Delsarte–Yudin bounds for 77 particles on the sphere S² with the flat-topped repulsion exp(−(r/0.8)⁸)

N = 77 classical particles lie on the unit sphere in ℝ³, and r is the chord between two. The energy E sums exp(−(r/0.8)⁸) over all 2926 pairs, and E₀ is its minimum. Particles may coincide.

Bounds are rounded outwards (lower ones down, upper ones up). Gaps and the slack on the trial come from the printed bounds, and shares of the slack are rounded so that they add up.

Write exp(−(r/0.8)⁸) as f(t), with t = x·y = 1 − r²/2. The zonal polynomials of S² are P₁ = t, P₂ = (3t² − 1)/2, P₃ = (5t³ − 3t)/2, P₄ = (35t⁴ − 30t² + 3)/8, P₅ = (63t⁵ − 70t³ + 15t)/8, … By the addition theorem, each structure factor S_k = 1 + (2/77) Σ_pairs P_k(t) is a sum of squares. For h = Σ c_k P_k,
E = 2964.5 c₀ − 38.5 h(1) + Σ_pairs (f − h) + 38.5 Σ_(k≥1) c_k S_k,
so E₀ ≥ 2964.5 c₀ − 38.5 h(1) if h ≤ f and c₁, c₂, … ≥ 0. Numerically f = 0.145 + 0.367 P₁ + 0.422 P₂ + 0.303 P₃ + 0.0883 P₄ − 0.104 P₅ − 0.189 P₆ − 0.151 P₇ + … The negative P₅ term rules out h = f.

Linear programs find h, and interval arithmetic proves h ≤ f. The dual optimum (uncertified) gives a particle w partners at each contact point t, and its first negative S_k shows the least degree worth trying next. Up to degree 2 nothing beats h = 0 noticeably.
degree | t (w) with w ≥ 0.01 | f(t) | lower bound | next S_k ≤ −0.002 (k ≤ 30) | seconds
3 | −0.583 (38), 0.556 (38) | <10⁻¹², 0.025 | 35 | S₄ = −28 | 0.04
4 | −1 (7.7), −0.36 (35.8), 0.555 (29.2), 1 (3.3) | <10⁻¹², <10⁻¹², 0.024, 1 | 155.8 | S₅ = −16 | 0.04
5 | −0.844 (15.2), −0.239 (29.5), 0.539 (27), 1 (4.3) | <10⁻¹², <10⁻¹², 0.013, 1 | 179.8 | S₈ = −1.1 | 0.03
8 | −1 (0.23), −0.838 (15.2), −0.235 (29.4), 0.541 (26.9), 1 (4.3) | <10⁻¹², <10⁻¹², <10⁻¹², 0.015, 1 | 179.9 | S₉ = −6.4 | 0.04
11 | −0.863 (13.4), −0.397 (13.8), −0.148 (17.9), 0.542 (26.5), 1 (4.3) | <10⁻¹², <10⁻¹², <10⁻¹², 0.015, 1 | 181.6 | S₁₆ = −0.84 | 0.04
16 | −0.866 (13), −0.706 (0.51), −0.39 (14.2), −0.144 (17.3), 0.541 (26.6), 1 (4.3) | <10⁻¹², <10⁻¹², <10⁻¹², <10⁻¹², 0.015, 1 | 181.6 | S₂₃ = −0.66 | 0.05
30 | −0.866 (13), …, −0.383 (14), −0.143 (17.1), 0.541 (26.6), 1 (4.3) | <10⁻¹², …, <10⁻¹², <10⁻¹², 0.015, 1 | 181.6 | – | 0.08

The best of 300 descents puts the particles on 14 sites, to within r = 0.02: 7 sites holding 6 and 7 sites holding 5. Between sites t runs from −0.993 to 0.594. Its S_k start 0.0029, 0.037, 0.16, 0.14, 0.98, 13, 14. Its verified energy gives 181.6 ≤ E₀ ≤ 199.4. Relative to the upper bound, the gap is 82% at degree 3, 22% at 4, 9.8% at 5, 9.8% at 8, 8.9% at 11, 8.9% at 16 and 8.9% at 30.

A short certificate is exactly
h = 0.0734 + 0.207 P₁ + 0.274 P₂ + 0.247 P₃ + 0.148 P₄ + 0.05 P₅,
with h ≤ f proved on 16 subintervals. It has h(1) = 0.9994 against f(1) = 1, so E₀ ≥ 179.1. Its slack on the trial is 20.3. From unrounded values, the S_k supply 22.8% of that, including S₃ (7.6%), S₄ (3.9%) and S₅ (9.3%). The table shares out the rest, assigning the trial's pairs to the nearest local minimum of f − h.
t | P₁, P₂, P₃, P₄, P₅ | f | h | pairs | share of slack
−0.844 | −0.844, 0.569, −0.237, −0.076, 0.306 | <10⁻¹² | −0.0001 | 577 | 6.3%
−0.234 | −0.234, −0.418, 0.319, 0.183, −0.332 | <10⁻¹² | −0.0003 | 1117 | 17.9%
0.539 | 0.539, −0.064, −0.417, −0.345, −0.001 | 0.0135 | 0.0132 | 1057 | 52.5%
1 | 1, 1, 1, 1, 1 | 1.0000 | 0.9994 | 175 | 0.5%

The same h gives E₀ ≥ 0.0367N² − 0.4997N for every N.
N | lower | trial's sites × occupancy | upper
75 | 168.9 | 2×7 + 6×6 + 5×5 | 193.7
76 | 174.0 | 1×7 + 9×6 + 3×5 | 197.7
77 | 179.1 | 7×6 + 7×5 | 199.4
78 | 184.3 | 8×6 + 6×5 | 205.6
79 | 189.5 | 9×6 + 5×5 | 211.1

Must particles come close? If all pairs have r ≥ r₀, h ≤ f is only needed there, and degree 30 gives E ≥ 182.9 for r₀ = 0.05, E ≥ 195.5 for r₀ = 0.1 and E ≥ 259.6 for r₀ = 0.2. The last exceeds the upper bound, so every ground state has a pair with r < 0.2.